A sum of squares for two coupled anharmonic coordinates

(a) A particle in two dimensions has H = −∇² + V with V = 4x⁴ + y⁴/4 + xy/2 (ħ²/2m = 1). E₀ is its lowest energy. Enclose E₀ between a sum of squares and a Gaussian.
(b) As in (a), with V = 4x⁴ + y⁴/2 + xy/2.
(c) As in (a), with V = 4x⁴ + y⁴ + xy/2.

Bounds are rounded outwards (lower ones down, upper ones up). Gaps and percentages come from the rounded numbers as printed.

(a) For any real vector field W, H = ΣAᵢ†Aᵢ + U with Aᵢ = ∂ᵢ + Wᵢ and U = V + div W − |W|². So E₀ ≥ min U.

W = (2x/3, 2y/3) has div W = 4/3 and |W|² = 4x²/9 + 4y²/9, so
  U = 4x⁴ + y⁴/4 − 4x²/9 + xy/2 − 4y²/9 + 4/3
    = 4(x² − y²/8 − 1/18)² + (3/16)(y² − 4/3)² + (xy + 1/4)² + 1199/1296
and E₀ ≥ 1199/1296 > 0.92.

W = (3x/2, y/2) has div W = 2 and |W|² = 9x²/4 + y²/4, so
  U = 4x⁴ + y⁴/4 − 9x²/4 + xy/2 − y²/4 + 2
    = 4(x² − y²/16 − 9/32)² + (15/64)(y² − 5/6)² + (1/2)(xy + 1/2)² + 67/48
and E₀ ≥ 67/48 > 1.39.

W = (3x/2 + y/8, x/8 + y/2) has div W = 2 and |W|² = 145x²/64 + xy/2 + 17y²/64, so
  U = 4x⁴ + y⁴/4 − 145x²/64 − 17y²/64 + 2
    = 4(x² − y²/40 − 145/512)² + (99/400)(y² − 125/192)² + x²y²/5 + 25793/16384
and E₀ ≥ 25793/16384 > 1.57.

Upper bound. Let ψ² be Gaussian with covariance C = [[α, κ], [κ, β]] and mean 0, so that its kinetic energy is tr C⁻¹/4. Here ⟨V⟩ = 12α² + 3β²/4 + κ/2. With α = 1/4, β = 1/2 and κ = 0, E₀ ≤ (1 + 1/2) + (3/4 + 3/16) = 39/16 < 2.44.

So 1.57 ≤ E₀ ≤ 2.44, a gap of 37% of the zero-point energy (2.38). Numerically (uncertified) E₀ ≈ 2.346. On the same scale the lower bounds 0.92, 1.39 and 1.57 miss it by 60%, 40% and 33%, and the upper by 3.9%.

(b) W = (x, y) has div W = 2 and |W|² = x² + y², so
  U = 4x⁴ + y⁴/2 − x² + xy/2 − y² + 2
    = 4(x² − y²/8 − 1/8)² + (7/16)(y² − 9/7)² + (xy + 1/4)² + 129/112
and E₀ ≥ 129/112 > 1.15.

W = (3x/2, y/2) has div W = 2 and |W|² = 9x²/4 + y²/4, so
  U = 4x⁴ + y⁴/2 − 9x²/4 + xy/2 − y²/4 + 2
    = 4(x² − y²/8 − 9/32)² + (7/16)(y² − 17/28)² + (xy + 1/4)² + 327/224
and E₀ ≥ 327/224 > 1.45.

W = (8x/5 + y/10, x/10 + 4y/5) has div W = 12/5 and |W|² = 257x²/100 + 12xy/25 + 13y²/20, so
  U = 4x⁴ + y⁴/2 − 257x²/100 + xy/50 − 13y²/20 + 12/5
    = 4(x² − y²/32 − 257/800)² + (127/256)(y² − 2337/3175)² + (1/4)(xy + 1/25)² + 54547/31750
and E₀ ≥ 54547/31750 > 1.71.

Upper bound. Here ⟨V⟩ = 12α² + 3β²/2 + κ/2. With α = 1/5, β = 2/5 and κ = 0, E₀ ≤ (5/4 + 5/8) + (12/25 + 6/25) = 519/200 < 2.60.

So 1.71 ≤ E₀ ≤ 2.60, a gap of 35% of the zero-point energy (2.54). Numerically (uncertified) E₀ ≈ 2.521. On the same scale the lower bounds 1.15, 1.45 and 1.71 miss it by 54%, 42% and 32%, and the upper by 3.1%.

(c) W = (x, y) has div W = 2 and |W|² = x² + y², so
  U = 4x⁴ + y⁴ − x² + xy/2 − y² + 2
    = 4(x² − y²/8 − 1/8)² + (15/16)(y² − 3/5)² + (xy + 1/4)² + 123/80
and E₀ ≥ 123/80 > 1.53.

W = (3x/2, y) has div W = 5/2 and |W|² = 9x²/4 + y², so
  U = 4x⁴ + y⁴ − 9x²/4 + xy/2 − y² + 5/2
    = 4(x² − y²/8 − 9/32)² + (15/16)(y² − 41/60)² + (xy + 1/4)² + 101/60
and E₀ ≥ 101/60 > 1.68.

W = (3x/2 + y/8, x/8 + y) has div W = 5/2 and |W|² = 145x²/64 + 5xy/8 + 65y²/64, so
  U = 4x⁴ + y⁴ − 145x²/64 − xy/8 − 65y²/64 + 5/2
    = 4(x² − y²/24 − 145/512)² + (143/144)(y² − 465/832)² + (1/3)(xy − 3/16)² + 6181/3328
and E₀ ≥ 6181/3328 > 1.85.

Upper bound. Here ⟨V⟩ = 12α² + 3β² + κ/2. With α = 1/5, β = 2/5 and κ = 0, E₀ ≤ (5/4 + 5/8) + (12/25 + 12/25) = 567/200 < 2.84.

So 1.85 ≤ E₀ ≤ 2.84, a gap of 36% of the zero-point energy (2.76). Numerically (uncertified) E₀ ≈ 2.741. On the same scale the lower bounds 1.53, 1.68 and 1.85 miss it by 44%, 38% and 32%, and the upper by 3.6%.